Testing 15 moments of four fermion modes

The c are fermion operators, and n = c†c. Does any state have these means?
  (a) ⟨n₁⟩ = 0.5, ⟨n₃⟩ = 0.5, ⟨n₄⟩ = 0.1, ⟨n₁n₂⟩ = 0.4, ⟨n₁n₃⟩ = 0.1, ⟨n₁n₄⟩ = 0, ⟨n₂n₃⟩ = 0.4, ⟨n₂n₄⟩ = 0.1, ⟨n₃n₄⟩ = 0, ⟨c†₃c₄⟩ = 0.1, ⟨n₁c†₃c₄⟩ = 0, ⟨n₂c†₁c₄⟩ = −0.2, ⟨n₂c†₃c₄⟩ = 0.2, ⟨n₄c†₁c₃⟩ = 0, ⟨c†₁c†₂c₄c₃⟩ = 0.1
  (b) ⟨n₁⟩ = 0.8, ⟨n₃⟩ = 0.5, ⟨n₄⟩ = 0.2, ⟨n₁n₂⟩ = 0.4, ⟨n₁n₃⟩ = 0.4, ⟨n₁n₄⟩ = 0.1, ⟨n₂n₃⟩ = 0, ⟨n₂n₄⟩ = 0, ⟨n₃n₄⟩ = 0.1, ⟨c†₃c₄⟩ = −0.1, ⟨n₁c†₃c₄⟩ = 0.2, ⟨n₂c†₁c₄⟩ = −0.2, ⟨n₂c†₃c₄⟩ = 0.1, ⟨n₄c†₁c₃⟩ = 0, ⟨c†₁c†₂c₄c₃⟩ = −0.2
  (c) ⟨n₁⟩ = 0.5, ⟨n₃⟩ = 0.4, ⟨n₄⟩ = 0.6, ⟨n₁n₂⟩ = 0.3, ⟨n₁n₃⟩ = 0.1, ⟨n₁n₄⟩ = 0.1, ⟨n₂n₃⟩ = 0, ⟨n₂n₄⟩ = 0.1, ⟨n₃n₄⟩ = 0.3, ⟨c†₃c₄⟩ = −0.1, ⟨n₁c†₃c₄⟩ = 0, ⟨n₂c†₁c₄⟩ = 0.4, ⟨n₂c†₃c₄⟩ = −0.3, ⟨n₄c†₁c₃⟩ = −0.1, ⟨c†₁c†₂c₄c₃⟩ = −0.5
  (d) ⟨n₁⟩ = 0.9, ⟨n₃⟩ = 0.3, ⟨n₄⟩ = 0.15, ⟨n₁n₂⟩ = 0.8, ⟨n₁n₃⟩ = 0.05, ⟨n₁n₄⟩ = 0.05, ⟨n₂n₃⟩ = 0, ⟨n₂n₄⟩ = 0.05, ⟨n₃n₄⟩ = 0.05, ⟨c†₃c₄⟩ = −0.25, ⟨n₁c†₃c₄⟩ = 0.05, ⟨n₂c†₁c₄⟩ = −0.2, ⟨n₂c†₃c₄⟩ = −0.2, ⟨n₄c†₁c₃⟩ = −0.15, ⟨c†₁c†₂c₄c₃⟩ = −0.3

(a) For A = x₁·c†₁c₄c₃ + x₂·c†₃c₂c₁ + x₃·c†₄c₂c₁ + x₄·n₄c₂ with real x, every state has ⟨A†A + AA†⟩ = xᵀMx ≥ 0 (the T2 condition). Here Mᵢⱼ is the real part of ⟨Oᵢ†Oⱼ + OⱼOᵢ†⟩, for the operators O in A. The given means are real, so the adjoint of each operator has the same mean:
  M₁₁ = ⟨n₁⟩ − ⟨n₁n₃⟩ − ⟨n₁n₄⟩ + ⟨n₃n₄⟩; M₁₂ = 0; M₁₃ = 0; M₁₄ = ⟨c†₁c†₂c₄c₃⟩
  M₂₂ = ⟨n₃⟩ + ⟨n₁n₂⟩ − ⟨n₁n₃⟩ − ⟨n₂n₃⟩; M₂₃ = ⟨c†₃c₄⟩ − ⟨n₁c†₃c₄⟩ − ⟨n₂c†₃c₄⟩; M₂₄ = −⟨n₄c†₁c₃⟩
  M₃₃ = ⟨n₄⟩ + ⟨n₁n₂⟩ − ⟨n₁n₄⟩ − ⟨n₂n₄⟩; M₃₄ = −⟨n₂c†₁c₄⟩
  M₄₄ = ⟨n₄⟩
With the given numbers, M = [[0.4, 0, 0, 0.1], [0, 0.4, −0.1, 0], [0, −0.1, 0.4, 0.2], [0.1, 0, 0.2, 0.1]]. No principal 2 × 2 minor is negative. Completing squares,
  10xᵀMx = (1/4)(4x₁ + x₄)² + (1/12)(8x₃ + 3x₄)² + (1/4)(4x₂ − x₃)² − (19/12)x₃².

The squared forms are independent, so a negative coefficient makes xᵀMx negative for some x, and no state has these means. For example, A = −3n₄c₂ + c†₁c₄c₃ + c†₄c₂c₁ demands ⟨n₁⟩ + 10⟨n₄⟩ + ⟨n₁n₂⟩ − ⟨n₁n₃⟩ − 2⟨n₁n₄⟩ − ⟨n₂n₄⟩ + ⟨n₃n₄⟩ + 6⟨n₂c†₁c₄⟩ − 6⟨c†₁c†₂c₄c₃⟩ ≥ 0, but 0.5 + 10·0.1 + 0.4 − 0.1 − 0.1 + 6·(−0.2) − 6·0.1 = −0.1.

(b) With the given numbers, M = [[0.4, 0, 0, −0.2], [0, 0.5, −0.4, 0], [0, −0.4, 0.5, 0.2], [−0.2, 0, 0.2, 0.2]]. Completing squares,
  10xᵀMx = (2x₁ − x₄)² + (2x₃ + x₄)² + (−4x₂ + x₃)² − 11x₂².

No state has these means: A = 2n₄c₂ + c†₁c₄c₃ − c†₃c₂c₁ − c†₄c₂c₁ demands ⟨n₁⟩ + ⟨n₃⟩ + 5⟨n₄⟩ + 2⟨c†₃c₄⟩ + 2⟨n₁n₂⟩ − 2⟨n₁n₃⟩ − 2⟨n₁n₄⟩ − ⟨n₂n₃⟩ − ⟨n₂n₄⟩ + ⟨n₃n₄⟩ − 2⟨n₁c†₃c₄⟩ + 4⟨n₂c†₁c₄⟩ − 2⟨n₂c†₃c₄⟩ + 4⟨n₄c†₁c₃⟩ + 4⟨c†₁c†₂c₄c₃⟩ ≥ 0, but 0.8 + 0.5 + 5·0.2 + 2·(−0.1) + 2·0.4 − 2·0.4 − 2·0.1 + 0.1 − 2·0.2 + 4·(−0.2) − 2·0.1 + 4·(−0.2) = −0.2.

(c) With the given numbers, M = [[0.6, 0, 0, −0.5], [0, 0.6, 0.2, 0.1], [0, 0.2, 0.7, −0.4], [−0.5, 0.1, −0.4, 0.6]]. Completing squares,
  10xᵀMx = (1/6)(6x₁ − 5x₄)² + (1/6)(6x₂ + 2x₃ + x₄)² + (1/15)(−13x₃ + 5x₄)² − (74/15)x₃².

No state has these means: A = 2n₄c₂ + c†₁c₄c₃ − c†₃c₂c₁ + c†₄c₂c₁ demands ⟨n₁⟩ + ⟨n₃⟩ + 5⟨n₄⟩ − 2⟨c†₃c₄⟩ + 2⟨n₁n₂⟩ − 2⟨n₁n₃⟩ − 2⟨n₁n₄⟩ − ⟨n₂n₃⟩ − ⟨n₂n₄⟩ + ⟨n₃n₄⟩ + 2⟨n₁c†₃c₄⟩ − 4⟨n₂c†₁c₄⟩ + 2⟨n₂c†₃c₄⟩ + 4⟨n₄c†₁c₃⟩ + 4⟨c†₁c†₂c₄c₃⟩ ≥ 0, but 0.5 + 0.4 + 5·0.6 − 2·(−0.1) + 2·0.3 − 2·0.1 − 2·0.1 − 0.1 + 0.3 − 4·0.4 + 2·(−0.3) + 4·(−0.1) + 4·(−0.5) = −0.1.

(d) With the given numbers, M = [[0.85, 0, 0, −0.3], [0, 1.05, −0.1, 0.15], [0, −0.1, 0.85, 0.2], [−0.3, 0.15, 0.2, 0.15]]. Completing squares,
  20xᵀMx = (1/17)(17x₁ − 6x₄)² + (1/255)(51x₂ + 68x₃ + 15x₄)² + (2/15)(9x₂ − 13x₃)² − (71/3)x₃².

No state has these means: A = 4n₄c₂ + c†₁c₄c₃ − c†₃c₂c₁ − c†₄c₂c₁ demands ⟨n₁⟩ + ⟨n₃⟩ + 17⟨n₄⟩ + 2⟨c†₃c₄⟩ + 2⟨n₁n₂⟩ − 2⟨n₁n₃⟩ − 2⟨n₁n₄⟩ − ⟨n₂n₃⟩ − ⟨n₂n₄⟩ + ⟨n₃n₄⟩ − 2⟨n₁c†₃c₄⟩ + 8⟨n₂c†₁c₄⟩ − 2⟨n₂c†₃c₄⟩ + 8⟨n₄c†₁c₃⟩ + 8⟨c†₁c†₂c₄c₃⟩ ≥ 0, but 0.9 + 0.3 + 17·0.15 + 2·(−0.25) + 2·0.8 − 2·0.05 − 2·0.05 − 0.05 + 0.05 − 2·0.05 + 8·(−0.2) − 2·(−0.2) + 8·(−0.15) + 8·(−0.3) = −0.25.